A ground-state mean from energy bounds: a cluster–Ising model on an infinite ladder with crossed diagonals

Each site has a spin ½ with Pauli matrices X, Y, Z, and a string is a product of these. H is the sum of h over all shifts of the site numbers by multiples of 2. Its ground-state energy is e₀ for each copy of h. Enclose ⟨O⟩ in any ground state that those shifts leave unchanged, for
  (a) h = −2Z₁Z₂X₃Z₄Z₅Z₆ − 2Z₁Z₂Z₃X₄Z₅Z₆ − 2X₁X₂ − 2X₁X₃ − 3X₁X₄ − 3X₂X₃ − 2X₂X₄
    O = Z₁Z₂Z₃X₄Z₅Z₆
  (b) h = −Z₁Z₂X₃Z₄Z₅Z₆ − Z₁Z₂Z₃X₄Z₅Z₆ − 2Z₁Z₂ − 2Z₁Z₃ − Z₁Z₄ − Z₂Z₃ − 2Z₂Z₄
    O = Z₁Z₂Z₃X₄Z₅Z₆
  (c) h = −Z₁Z₂X₃Z₄Z₅Z₆ − Z₁Z₂Z₃X₄Z₅Z₆ − 3X₁X₂ − 3X₁X₃ − 3X₁X₄ − 3X₂X₃ − 3X₂X₄
    O = Z₁Z₂X₃Z₄Z₅Z₆

Bounds are rounded outwards (lower ones down, upper ones up). Percentages come from the rounded numbers as printed.

(a) For an upper bound, take these blocks side by side (unnormalized, with Z = 1 on ↑), repeated every two sites:
  |↑⟩ + |↓⟩ on site 1, with ⟨X₁⟩ = 1, ⟨Z₁⟩ = 0
  |↑⟩ + |↓⟩ on site 2, with ⟨X₂⟩ = 1, ⟨Z₂⟩ = 0
A term's mean is the product of its parts' means in the blocks. This gives ⟨h⟩ = −2 − 2 − 3 − 3 − 2 = −12.

From here on, consider only states that H's shifts leave unchanged, so that a string and its shifts have the same mean. If K = h + λO has ⟨K⟩ ≥ L in every such state, then in a ground state λ⟨O⟩ is at least L minus the trial energy.

For λ = 2, K = −2Z₁Z₂X₃Z₄Z₅Z₆ − 2X₁X₂ − 2X₁X₃ − 3X₁X₄ − 3X₂X₃ − 2X₂X₄. On any set of mutually anticommuting strings P, Σ⟨P⟩² ≤ 1, because the operator Σ⟨P⟩P has the mean Σ⟨P⟩² and squares to that same number. These inequalities can be added with weights. The weighted sets
  2 × {Z₁Z₂X₃Z₄Z₅Z₆, X₁X₃}
  3 × {Z₁Z₂X₃Z₄Z₅Z₆, X₂X₃}
  2 × {Z₁Z₂X₃Z₄Z₅Z₆, X₃X₄}
  3 × {Z₁Z₂X₃Z₄Z₅Z₆, X₃X₆}
  2 × {Z₁Z₂X₃Z₄Z₅Z₆, X₆X₈}
add up to 12⟨Z₁Z₂X₃Z₄Z₅Z₆⟩² + 2⟨X₁X₂⟩² + 2⟨X₁X₃⟩² + 3⟨X₁X₄⟩² + 3⟨X₂X₃⟩² + 2⟨X₂X₄⟩² ≤ 12. By Cauchy–Schwarz, with each squared coupling divided by its coefficient in that sum,
  ⟨K⟩² ≤ 12·(4/12 + 4/2 + 4/2 + 9/3 + 9/3 + 4/2) = 148,
so ⟨O⟩ ≥ (−√148 + 12)/2 ≥ −0.083.

For λ = −4, K = −2Z₁Z₂X₃Z₄Z₅Z₆ − 6Z₁Z₂Z₃X₄Z₅Z₆ − 2X₁X₂ − 2X₁X₃ − 3X₁X₄ − 3X₂X₃ − 2X₂X₄. The weighted sets
  3 × {Z₁Z₂Z₃X₄Z₅Z₆, X₁X₄}
  2 × {Z₁Z₂Z₃X₄Z₅Z₆, X₂X₄}
  2 × {Z₁Z₂Z₃X₄Z₅Z₆, X₃X₄}
  2 × {Z₁Z₂Z₃X₄Z₅Z₆, X₄X₅}
  2 × {Z₁Z₂X₃Z₄Z₅Z₆, X₁X₃}
  1 × {Z₁Z₂X₃Z₄Z₅Z₆, X₂X₃}
add up to 3⟨Z₁Z₂X₃Z₄Z₅Z₆⟩² + 9⟨Z₁Z₂Z₃X₄Z₅Z₆⟩² + 2⟨X₁X₂⟩² + 2⟨X₁X₃⟩² + 3⟨X₁X₄⟩² + 3⟨X₂X₃⟩² + 2⟨X₂X₄⟩² ≤ 12. By Cauchy–Schwarz,
  ⟨K⟩² ≤ 12·(4/3 + 36/9 + 4/2 + 4/2 + 9/3 + 9/3 + 4/2) = 208,
so ⟨O⟩ ≤ (√208 − 12)/4 ≤ 0.606.

Hence −0.083 ≤ ⟨O⟩ ≤ 0.606, which is 34% of [−1, 1]. Numerically (uncertified, on a ring of 12 sites) ⟨O⟩ ≈ 0.064.

(b) For an upper bound, take the uniform mixture with Z₁Z₂ = Z₁Z₃ = 1, repeated every two sites. Only products of the fixed strings have nonzero means, so ⟨Z₁Z₂X₃Z₄Z₅Z₆⟩ = ⟨Z₁Z₂Z₃X₄Z₅Z₆⟩ = 0, ⟨Z₁Z₄⟩ = ⟨Z₂Z₃⟩ = ⟨Z₂Z₄⟩ = 1. This gives ⟨h⟩ = −2 − 2 − 1 − 1 − 2 = −8.

For λ = 1, K = −Z₁Z₂X₃Z₄Z₅Z₆ − 2Z₁Z₂ − 2Z₁Z₃ − Z₁Z₄ − Z₂Z₃ − 2Z₂Z₄. The weighted sets
  2 × {Z₂Z₄}
  2 × {Z₁Z₂X₃Z₄Z₅Z₆, Z₁Z₃}
  1 × {Z₁Z₂X₃Z₄Z₅Z₆, Z₂Z₃}
  2 × {Z₁Z₂X₃Z₄Z₅Z₆, Z₃Z₄}
  1 × {Z₁Z₂X₃Z₄Z₅Z₆, Z₃Z₆}
add up to 6⟨Z₁Z₂X₃Z₄Z₅Z₆⟩² + 2⟨Z₁Z₂⟩² + 2⟨Z₁Z₃⟩² + ⟨Z₁Z₄⟩² + ⟨Z₂Z₃⟩² + 2⟨Z₂Z₄⟩² ≤ 8. By Cauchy–Schwarz,
  ⟨K⟩² ≤ 8·(1/6 + 4/2 + 4/2 + 1 + 1 + 4/2) = 196/3,
so ⟨O⟩ ≥ (−√(196/3) + 8) ≥ −0.083.

For λ = −2, K = −Z₁Z₂X₃Z₄Z₅Z₆ − 3Z₁Z₂Z₃X₄Z₅Z₆ − 2Z₁Z₂ − 2Z₁Z₃ − Z₁Z₄ − Z₂Z₃ − 2Z₂Z₄. The weighted sets
  1 × {Z₁Z₂Z₃X₄Z₅Z₆, Z₁Z₄}
  2 × {Z₁Z₂Z₃X₄Z₅Z₆, Z₂Z₄}
  2 × {Z₁Z₂Z₃X₄Z₅Z₆, Z₃Z₄}
  1 × {Z₁Z₂Z₃X₄Z₅Z₆, Z₄Z₅}
  2 × {Z₁Z₂X₃Z₄Z₅Z₆, Z₁Z₃}
add up to 2⟨Z₁Z₂X₃Z₄Z₅Z₆⟩² + 6⟨Z₁Z₂Z₃X₄Z₅Z₆⟩² + 2⟨Z₁Z₂⟩² + 2⟨Z₁Z₃⟩² + ⟨Z₁Z₄⟩² + ⟨Z₂Z₃⟩² + 2⟨Z₂Z₄⟩² ≤ 8. By Cauchy–Schwarz,
  ⟨K⟩² ≤ 8·(1/2 + 9/6 + 4/2 + 4/2 + 1 + 1 + 4/2) = 80,
so ⟨O⟩ ≤ (√80 − 8)/2 ≤ 0.473.

Hence −0.083 ≤ ⟨O⟩ ≤ 0.473, which is 28% of [−1, 1]. Numerically ⟨O⟩ ≈ 0.125.

(c) For an upper bound, take the uniform mixture with X₁X₂ = X₁X₃ = 1, repeated every two sites. Then ⟨Z₁Z₂X₃Z₄Z₅Z₆⟩ = ⟨Z₁Z₂Z₃X₄Z₅Z₆⟩ = 0, ⟨X₁X₄⟩ = ⟨X₂X₃⟩ = ⟨X₂X₄⟩ = 1. This gives ⟨h⟩ = −3 − 3 − 3 − 3 − 3 = −15.

For λ = 1, K = −Z₁Z₂Z₃X₄Z₅Z₆ − 3X₁X₂ − 3X₁X₃ − 3X₁X₄ − 3X₂X₃ − 3X₂X₄. The weighted sets
  1 × {Z₁Z₂Z₃X₄Z₅Z₆, X₁X₄}
  1 × {Z₁Z₂Z₃X₄Z₅Z₆, X₂X₄}
  1 × {Z₁Z₂Z₃X₄Z₅Z₆, X₃X₄}
  1 × {Z₁Z₂Z₃X₄Z₅Z₆, X₄X₅}
  1 × {Z₁Z₂Z₃X₄Z₅Z₆, X₅X₇}
add up to 5⟨Z₁Z₂Z₃X₄Z₅Z₆⟩² + ⟨X₁X₂⟩² + ⟨X₁X₃⟩² + ⟨X₁X₄⟩² + ⟨X₂X₃⟩² + ⟨X₂X₄⟩² ≤ 5. By Cauchy–Schwarz,
  ⟨K⟩² ≤ 5·(1/5 + 9 + 9 + 9 + 9 + 9) = 226,
so ⟨O⟩ ≥ (−√226 + 15) ≥ −0.034.

For λ = −2, K = −3Z₁Z₂X₃Z₄Z₅Z₆ − Z₁Z₂Z₃X₄Z₅Z₆ − 3X₁X₂ − 3X₁X₃ − 3X₁X₄ − 3X₂X₃ − 3X₂X₄. The weighted sets
  1 × {Z₁Z₂Z₃X₄Z₅Z₆, X₂X₄}
  1 × {Z₁Z₂X₃Z₄Z₅Z₆, X₁X₃}
  1 × {Z₁Z₂X₃Z₄Z₅Z₆, X₂X₃}
  1 × {Z₁Z₂X₃Z₄Z₅Z₆, X₃X₄}
  1 × {Z₁Z₂X₃Z₄Z₅Z₆, X₃X₆}
add up to 4⟨Z₁Z₂X₃Z₄Z₅Z₆⟩² + ⟨Z₁Z₂Z₃X₄Z₅Z₆⟩² + ⟨X₁X₂⟩² + ⟨X₁X₃⟩² + ⟨X₁X₄⟩² + ⟨X₂X₃⟩² + ⟨X₂X₄⟩² ≤ 5. By Cauchy–Schwarz,
  ⟨K⟩² ≤ 5·(9/4 + 1 + 9 + 9 + 9 + 9 + 9) = 965/4,
so ⟨O⟩ ≤ (√(965/4) − 15)/2 ≤ 0.267.

Hence −0.034 ≤ ⟨O⟩ ≤ 0.267, which is 15% of [−1, 1]. Numerically ⟨O⟩ ≈ 0.026.